Bottom of the lowest band, from local energies, in a body-centred orthorhombic lattice with space group Imma

A particle in the infinite continuum has H = −∇² + V, where

V = −0.5 C₁ − 0.4 C₂
C₁ = cos x cos z
C₂ = sin y sin z

The coordinates are the phases bᵢ·r of the conventional cell's reciprocal basis, so ∇² = ∂x² + 1.5∂y² + 2∂z², with energies in units of ħ²b₁²/2m. Reciprocal vectors G = (h, j, l) have integer entries with h + j + l even, and |G|² = h² + 1.5j² + 2l². Bound the least energy E₀, which is measured from V's mean.

Bounds are rounded outwards (lower ones down, upper ones up). Percentages come from the printed numbers.

Term by term V ≥ −(0.5×1 + 0.4×1) = −0.9, and subdividing the cell proves V ≥ v = −0.641. To improve on E₀ ≥ −0.641, write H = (∇ + ∇S)†·(∇ + ∇S) + ε, with S real and periodic. Here ε = V + ∇²S − |∇S|² is the local energy of exp(−S). The first term is nonnegative and annihilates exp(−S), so min ε ≤ E₀ ≤ max ε (Barta).

Build S from C₁ and C₂. Each symmetrized wave C below has −∇²C = tC, so its coefficient in ∇Cᵢ·∇Cⱼ is that in CᵢCⱼ times (tᵢ + tⱼ − t)/2.

wave | t | size at most
C₁ | 3 | 1
C₂ | 3.5 | 1
C₃ = cos 2x | 4 | 1
C₄ = cos 2y | 6 | 1
C₅ = cos 2z | 8 | 1
C₆ = cos x sin y sin 2z | 10.5 | 1
C₇ = cos 2x cos 2z | 12 | 1
C₈ = cos 2y cos 2z | 14 | 1

C₁² = 1/4 + (1/4) C₃ + (1/4) C₅ + (1/4) C₇, so |∇C₁|² = 3/4 + (1/4) C₃ − (1/4) C₅ − (3/4) C₇
C₁C₂ = (1/2) C₆, so ∇C₁·∇C₂ = −C₆
C₂² = 1/4 − (1/4) C₄ − (1/4) C₅ + (1/4) C₈, so |∇C₂|² = 7/8 − (1/8) C₄ + (1/8) C₅ − (7/8) C₈

For S = s₁C₁ + s₂C₂, ε has mean −0.75 s₁² − 0.875 s₂², and its terms include C₁ times −0.5 − 3 s₁ and C₂ times −0.4 − 3.5 s₂.

The coefficients −1/6 and −4/35 would make ∇²S cancel V. Tuned for a term-by-term estimate, S = −0.17 C₁ − 0.11 C₂ gives
ε = −0.0322625 + 0.01 C₁ − 0.015 C₂ − 0.007225 C₃ + 0.0015125 C₄ + 0.0057125 C₅ + 0.0374 C₆ + 0.021675 C₇ + 0.0105875 C₈.
The waves add up to at most 0.10912 in size, so E₀ ≥ −0.1414.

Tuned for the true minimum, S = −0.16 C₁ − 0.11 C₂ gives
ε = −0.0297875 − 0.02 C₁ − 0.015 C₂ − 0.0064 C₃ + 0.0015125 C₄ + 0.0048875 C₅ + 0.0352 C₆ + 0.0192 C₇ + 0.0105875 C₈.
At (0, 0, π/2), ε ≈ −0.0694, and subdivision proves −0.0785 ≤ ε ≤ 0.025 everywhere.

Since min ε is concave in S, it can be maximized numerically, and then proved by subdivision. The listed waves join S in order of their terms' sizes in the last ε above. The shortfall is measured from the upper end of −0.0320630 ≤ E₀ ≤ −0.0320629, which Ritz's method and a Schur complement give in 720 fully symmetric functions (the ground state is positive, so it has that symmetry).

waves in S | rounded coefficients of C₁, C₂ | E₀ ≥ | relative shortfall | time
C₁ and C₂ | −0.16, −0.11 | −0.0772 | 141% | 37 ms
+ C₆, C₇ | −0.17, −0.11 | −0.0508 | 58% | 69 ms
+ C₃, C₄, C₅, C₈ | −0.17, −0.11 | −0.0344 | 7.3% | 0.8 s
+ 8 more from the previous row's ε | −0.17, −0.11 | −0.03222 | 0.49% | 0.6 s
+ 16 more from the previous row's ε | −0.17, −0.11 | −0.032077 | 0.044% | 1.0 s

Add one wave to C₁ and C₂ and optimize again. C₃ with a rounded coefficient of −0.0030 gives E₀ ≥ −0.0652 (removing 27% of the shortfall), C₄ with 0.00048 gives −0.0744 (6.2%), C₅ with 0.0013 gives −0.0752 (4.4%), C₆ with 0.0013 gives −0.0708 (14%), C₇ with 0.0011 gives −0.0751 (4.7%) and C₈ with −0.00032 gives −0.0760 (2.7%).

Second-order perturbation theory gives −0.5²×(1/4)/3 − 0.4²×(1/4)/3.5 ≈ −0.032262, which is provably too low, by about 0.62% of |E₀|.